Rydberg blockade on a 24-site patch of the honeycomb lattice, at detuning Δ = 0.5

24 atoms sit on a triangular grid of spacing 1 (dots are empty):
   .   .   .   .   1   2   .   .   .
 .   .   .   3   4   .   5   6   .
   .   7   8   .   9  10   .  11  12
13  14   .  15  16   .  17  18   .
   .  19  20   .  21  22   .   .   .
 .   .   .  23  24   .   .   .   .
A radius of 2.3 blockades 93 pairs. No such pair may be doubly excited. In units of half the Rabi frequency, H = −Σ σˣᵢ − Δk on the allowed configurations, where k counts excited atoms and Δ = 0.5. Bound the lowest energy E₀.

Bounds, including those on Hψ/ψ, ⟨k⟩ and the cliques' levels, are rounded outwards (lower ones down, upper ones up). Widths come from the printed bounds.

Keeping the blockade only inside the cliques {1,2,4,5,9,10}, {3,8}, {6,11,12,18}, {7,13,14,19}, {15,16,20,21,23,24}, {17,22} enlarges the space, which can only lower the energy. Each clique is then a superatom whose drive grows as √size, with lowest level −(0.5 + √(0.25 + 4×6))/2 > −2.713, −(0.5 + √(0.25 + 4×4))/2 > −2.266 and −(0.5 + √(0.25 + 4×2))/2 > −1.687, so E₀ ≥ −2×2.713 − 2×2.266 − 2×1.687 = −13.332.

Off-diagonal elements are ≤ 0, so E₀ ≥ min Hψ/ψ for any ψ > 0 (Barta). The N(k) configurations with k excitations leave at most F(k) atoms free to be excited. Take ψ = 0.57ᵏ. Then Hψ/ψ (last column) is lowest for an excited set that leaves the most free:
k | N | such a set | its free atoms | F | −k/0.57 − 0.5k − 0.57F ≥
0 | 1 | {} | {1…24} | 24 | −13.68
1 | 24 | {12} | {1…5,7,8,9,10,13…17,19…24} | 20 | −13.66
2 | 183 | {12,13} | {1…5,8,9,10,15,16,17,20…24} | 16 | −13.63
3 | 538 | {2,12,13} | {3,8,15,16,17,20…24} | 10 | −12.47
4 | 611 | {1,8,13,23} | {6,11,12,17,18,22} | 6 | −12.44
5 | 214 | {1,8,13,22,23} | {6,11,12} | 3 | −12.99
6 | 25 | {1,6,8,13,22,23} | {} | 0 | −13.53
So this ψ gives E₀ ≥ −13.68. From above, ψ = 0.5ᵏ weights the rows by N×0.25ᵏ ≈ 1, 6, 11.4, 8.41, 2.39, 0.209, 0.00610. The unrounded weights give ⟨k⟩ ≥ 2.198, so E₀ ≤ −(0.5 + 2/0.5)⟨k⟩ ≤ −9.89.

Now let ψ be any function of k. Barta gives E₀ ≥ −12.88 if every ratio r(k) = ψ(k+1)/ψ(k) has F(k)r(k) ≤ 12.88 − 0.5k − k/r(k−1). Rounding each down:
  r(0) = 12.88/24 → 0.5366
  r(1) = (12.88 − 0.5 − 1/0.5366)/20 → 0.5258
  r(2) = (12.88 − 1 − 2/0.5258)/16 → 0.5047
  r(3) = (12.88 − 1.5 − 3/0.5047)/10 → 0.5435
  r(4) = (12.88 − 2 − 4/0.5435)/6 → 0.5867
  r(5) = (12.88 − 2.5 − 5/0.5867)/3 → 0.6192
and finally 12.88 − 3 − 6/0.6192 ≈ 0.19 ≥ 0. This is a tridiagonal eigenproblem with squared off-diagonals (k+1)F(k) = 24, 40, 48, 40, 30, 18. Rayleigh's upper bound replaces F(k) by its mean (k+1)N(k+1)/N(k), giving 24, 2²×183/24 ≈ 30.5, 3²×538/183 ≈ 26.5, 4²×611/538 ≈ 18.2, 5²×214/611 ≈ 8.76, 6²×25/214 ≈ 4.21.

Or each excited atom brings its own factor:
atoms | neighbours | factor | true occupation ≈
12, 13 | 12: {6,11,18} | 0.76 | 0.35
1, 24 | 1: {2,3,4,5,9,10} | 0.65 | 0.12
2, 23 | 2: {1,4,5,6,9,10} | 0.66 | 0.23
11, 14 | 11: {5,6,10,12,17,18} | 0.5 | 0.09
3, 22 | 3: {1,4,7,8,9,15,16} | 0.84 | 0.20
6, 19 | 6: {2,5,10,11,12,17,18} | 0.5 | 0.04
7, 18 | 7: {3,8,13,14,15,19,20} | 0.46 | 0.04
4, 21 | 4: {1,2,3,5,8,9,10,15,16} | 0.33 | 0.05
5, 20 | 5: {1,2,4,6,9,10,11,17,18} | 0.46 | 0.06
8, 17 | 8: {3,4,7,9,14,15,16,19,20} | 0.55 | 0.12
9, 16 | 9: {1…5,8,10,15,16,17,21,22} | 0.22 | 0.01
10, 15 | 10: {1,2,4,5,6,9,11,16,17,18,21,22} | 0.26 | 0.02
Of the 1596 configurations, none is worse than the first of these three:
  {1,7,16,18} excited, none free: −2 − 1/0.65 − 2/0.46 − 1/0.22 ≥ −12.432
  {2,3,11,14,22,23} excited, none free: −3 − 2/0.66 − 2/0.84 − 2/0.5 ≥ −12.412
  {2,3,14,18,21} excited, none free: −2.5 − 1/0.66 − 1/0.84 − 1/0.5 − 1/0.46 − 1/0.33 ≥ −12.410
So E₀ ≥ −12.432, against −13.68 with one factor.

Barta's and Rayleigh's bounds, each optimized separately, with parameters counted after symmetry and widths relative to the 7.4322 that driving provably gains below −3:
  ψ(k), from the two tridiagonal eigenvalues (6 parameters): [−12.8760, −9.9515], 39%
  a factor per excited atom (12 parameters): [−12.3837, −10.3641], 27%
  × a function of k (17 parameters): [−11.4939, −10.3835], 15%
  × a factor per free atom (28 parameters, 0.1 s): [−10.7359, −10.4275], 4.1%
  × pair factors at distance 2 in the blockade graph (75 parameters, 1 s): [−10.5392, −10.4300], 1.5%
  eigenvector (all 1596 configurations): [−10.4323, −10.4322]

Eigenvectors also give E₀ ≥ −9.7989 at Δ = 0.25 and −11.1381 at 0.75. By concavity in Δ, the ground state's ⟨k⟩ lies between 4(10.4322 − 9.7989) = 2.5332 and 4(11.1381 − 10.4322) = 2.8236.